Order of two Bloch levels at Γ in a face-centred cubic lattice with space group F432

A particle in the infinite continuum has H = −∇² + V, with

V = 1.5 C₁ − 0.2 C₂
C₁ = cos x cos y cos z
C₂ = sin 5x sin 3y sin z − sin 5x sin y sin 3z + cyclic

Lengths are in units of a/2π and energies of (2πħ/a)²/2m, for a cube of side a. Reciprocal vectors G = (h, j, l) have integer entries that are all even or all odd, and |G|² = h² + j² + l².

At Bloch vector k = (0, 0, 0), sector A is odd under (x, y, z) → (−y, −x, −z) and (x, −y, −z). Sector B is even under (−z, x, −y), and odd under (−x, −z, −y). Bound their lowest levels, E_A and E_B, and Δ = E_B − E_A. “+ cyclic” adds the two images, under x → y → z → x, of all the terms before it in its sum.

Bounds are rounded outwards (lower ones down, upper ones up), and each term in a sum's upper bound is rounded up. Percentages, and bounds on Δ for this V, come from the printed numbers.

Term by term V ≥ −(1.5×1 + 0.2×6) = −2.7, and subdividing the cell proves V ≥ v = −1.51.

Sector A has symmetrized waves of kinetic energy 3, 4, 8, …, of which 13 are needed.

function | kinetic energy t | mean square
f₁ = cos x cos y sin z | 3 | 1/8
f₂ = sin 2z | 4 | 1/2
f₃ = cos 2x sin 2z + cos 2y sin 2z | 8 | 1/2
f₄ = cos 2x cos 2y sin 2z | 12 | 1/8
f₅ = sin 4x sin 2y − sin 2x sin 4y | 20 | 1/2
f₆ = sin 4x sin 2y cos 2z − sin 2x sin 4y cos 2z | 24 | 1/4
f₇ = sin 4x sin 2y cos 4z − sin 2x sin 4y cos 4z | 36 | 1/4
f₈ = sin 6x sin 2y − sin 2x sin 6y | 40 | 1/2
f₉ = sin 6x sin 2y cos 2z − sin 2x sin 6y cos 2z | 44 | 1/4
f₁₀ = sin 6x sin 4y − sin 4x sin 6y | 52 | 1/2
f₁₁ = sin 6x sin 4y cos 2z − sin 4x sin 6y cos 2z | 56 | 1/4
f₁₂ = sin 6x sin 2y cos 4z − sin 2x sin 6y cos 4z | 56 | 1/4
f₁₃ = sin 4x sin 2y cos 6z − sin 2x sin 4y cos 6z | 56 | 1/4

C₁f₁ = (1/8) f₂ + (1/8) f₃ + (1/8) f₄
C₂f₁ = (1/8) f₅ − (1/4) f₆ + (1/4) f₇ + (1/8) f₈ − (1/4) f₉ + (1/8) f₁₀ − (1/8) f₁₁ + (1/8) f₁₂ − (1/8) f₁₃
Vf₁ = 0.1875 f₂ + 0.1875 f₃ + 0.1875 f₄ − 0.025 f₅ + 0.05 f₆ − 0.05 f₇ − 0.025 f₈ + 0.05 f₉ − 0.025 f₁₀ + 0.025 f₁₁ − 0.025 f₁₂ + 0.025 f₁₃

So f₁ has energy θ = 3, and squared couplings (after normalization) w₂ = 0.1875²×4 = 0.140625, w₃ = 0.1875²×4 = 0.140625, w₄ = 0.1875² = 9/256, w₅ = 0.025²×4 = 0.0025, w₆ = 0.05²×2 = 0.005, w₇ = 0.05²×2 = 0.005, w₈ = 0.025²×4 = 0.0025, w₉ = 0.05²×2 = 0.005, w₁₀ = 0.025²×4 = 0.0025, w₁₁ = 0.025²×2 = 0.00125, w₁₂ = 0.025²×2 = 0.00125 and w₁₃ = 0.025²×2 = 0.00125. W = V − v is nonnegative with mean 1.51 in f₁, so Cauchy–Schwarz gives W ≥ |Wf₁⟩⟨Wf₁|/⟨f₁, Wf₁⟩ (Aronszajn). This rank-one term lifts the lowest level of −∇² + v from 1.49 to at least E, for any E between that and the next level, 2.49, at which Σ w/(t + v − E) ≤ 1.51²/(E − 1.49) − 1.51. At E = 2.35 the left side is 0.140625/0.14 + 0.140625/4.14 + (9/256)/8.14 + 0.0025/16.14 + 0.005/20.14 + 0.005/32.14 + 0.0025/36.14 + 0.005/40.14 + 0.0025/48.14 + 0.00375/52.14 ≤ 1.005 + 0.034 + 0.005 + 0.001 + 0.001 + 0.001 + 0.001 + 0.001 + 0.001 + 0.001 = 1.051 and the right is at least 1.141, so E_A ≥ 2.35. V averages 0 in f₂, so f₁ + u f₂ has energy (3 + 1.5 u + 16 u²)/(1 + 4 u²), and u = −0.17 gives E_A ≤ 2.88.

Sector B starts at t = 3, 11, 12, …, of which six are needed.

function | t | mean square
g₁ = sin x sin y sin z | 3 | 1/8
g₂ = sin 2x sin 2y sin 2z | 12 | 1/8
g₃ = cos 4x cos 2y − cos 4x cos 2z + cyclic | 20 | 3/2
g₄ = cos 6x cos 2y − cos 6x cos 2z + cyclic | 40 | 3/2
g₅ = cos 6x cos 4y − cos 6x cos 4z + cyclic | 52 | 3/2
g₆ = cos 6x cos 4y cos 2z − cos 6x cos 2y cos 4z + cyclic | 56 | 3/4

C₁g₁ = (1/8) g₂
C₂g₁ = (1/8) g₃ − (1/8) g₄ + (1/8) g₅ − (1/8) g₆
Vg₁ = 0.1875 g₂ − 0.025 g₃ + 0.025 g₄ − 0.025 g₅ + 0.025 g₆

Here θ = 3, and w₂ = 0.1875² = 9/256, w₃ = 0.025²×12 = 0.0075, w₄ = 0.025²×12 = 0.0075, w₅ = 0.025²×12 = 0.0075 and w₆ = 0.025²×6 = 0.00375. Now W has mean 1.51, and E = 2.9943 lies between 1.49 and 9.49. The sum is (9/256)/7.4957 + 0.0075/15.4957 + 0.0075/35.4957 + 0.0075/47.4957 + 0.00375/51.4957 ≤ 0.00470 + 0.00049 + 0.00022 + 0.00016 + 0.00008 = 0.00565, against 1.51²/1.5043 − 1.51 ≥ 0.00572, so E_B ≥ 2.9943. V averages 0 in g₂, so g₁ + u g₂ has energy (3 + 0.375 u + 12 u²)/(1 + u²), and u = −0.021 gives E_B ≤ 2.9961.

So far 0.1143 ≤ Δ ≤ 0.6461, which already puts A lower. Now let P project on a sector's n functions of least kinetic energy, listed above or not. Ritz's upper bound ignores the rest. Schur's lower bound keeps the couplings to them, but lowers V to −1.51 among them. Aronszajn's lowers W = V + 1.51 ≥ 0 to WP(PWP)⁻¹PW, and also bounds the second level, which Temple's inequality needs.

sector | n | Ritz (upper) | Schur | Aronszajn | Temple | (upper − best lower)/splitting | time
A | 1 | 3.00 | 2.28 | 2.35 | 1.04 | 428% | 4 ms
A | 3 | 2.8504 | 2.8422 | 2.8423 | 2.7875 | 5.3% | 4 ms
A | 7 | 2.84422 | 2.84332 | 2.84332 | 2.82379 | 0.59% | 6 ms
A | 17 | 2.84383 | 2.84335 | 2.84335 | 2.82929 | 0.32% | 9 ms
A | 38 | 2.84361 | 2.84336 | 2.84336 | 2.83514 | 0.16% | 17 ms
A | 87 | 2.84337305 | 2.84337300 | 2.84337300 | 2.84337008 | 3.3×10⁻⁵% | 47 ms
B | 1 | 3.0000 | 2.9943 | 2.9944 | 2.9905 | 3.7% | 4 ms
B | 3 | 2.99609 | 2.99515 | 2.99515 | 2.99275 | 0.62% | 5 ms
B | 8 | 2.99565 | 2.99520 | 2.99520 | 2.99327 | 0.30% | 5 ms
B | 18 | 2.995289 | 2.995215 | 2.995216 | 2.994813 | 0.048% | 6 ms
B | 40 | 2.99521806 | 2.99521805 | 2.99521805 | 2.99521798 | 6.6×10⁻⁶% | 10 ms

Hence 0.15184500 ≤ Δ ≤ 0.15184506, and A is lower. Among all the levels at this k (uncertified), E_A is shared by bands 3 to 5 and E_B is band 9.

First-order perturbation theory gives Δ = 0, missing the splitting. Second order gives 3 − 0.140625/1 − 0.140625/5 − (9/256)/9 − 0.0025/17 − 0.005/21 − 0.005/33 − 0.0025/37 − 0.005/41 − 0.0025/49 − 0.00375/53 ≈ 2.8264958 for A, which is provably too low, by about 11% of |Δ|. For B it gives 3 − (9/256)/9 − 0.0075/17 − 0.0075/37 − 0.0075/49 − 0.00375/53 ≈ 2.9952261, which is provably too high, by about 0.0053% of |Δ|.

With λV in place of V, the two unrounded second-order sums predict Δ ≈ 0.1687 λ².

λ | predicted | certified Δ
−1 | 0.169 | [0.151, 0.152]
0.25 | 0.0105 | [0.0104, 0.0105]
0.5 | 0.0422 | [0.0409, 0.0410]
1 | 0.169 | [0.151, 0.152]
2 | 0.675 | [0.502, 0.503]
4 | 2.70 | [1.45, 1.46]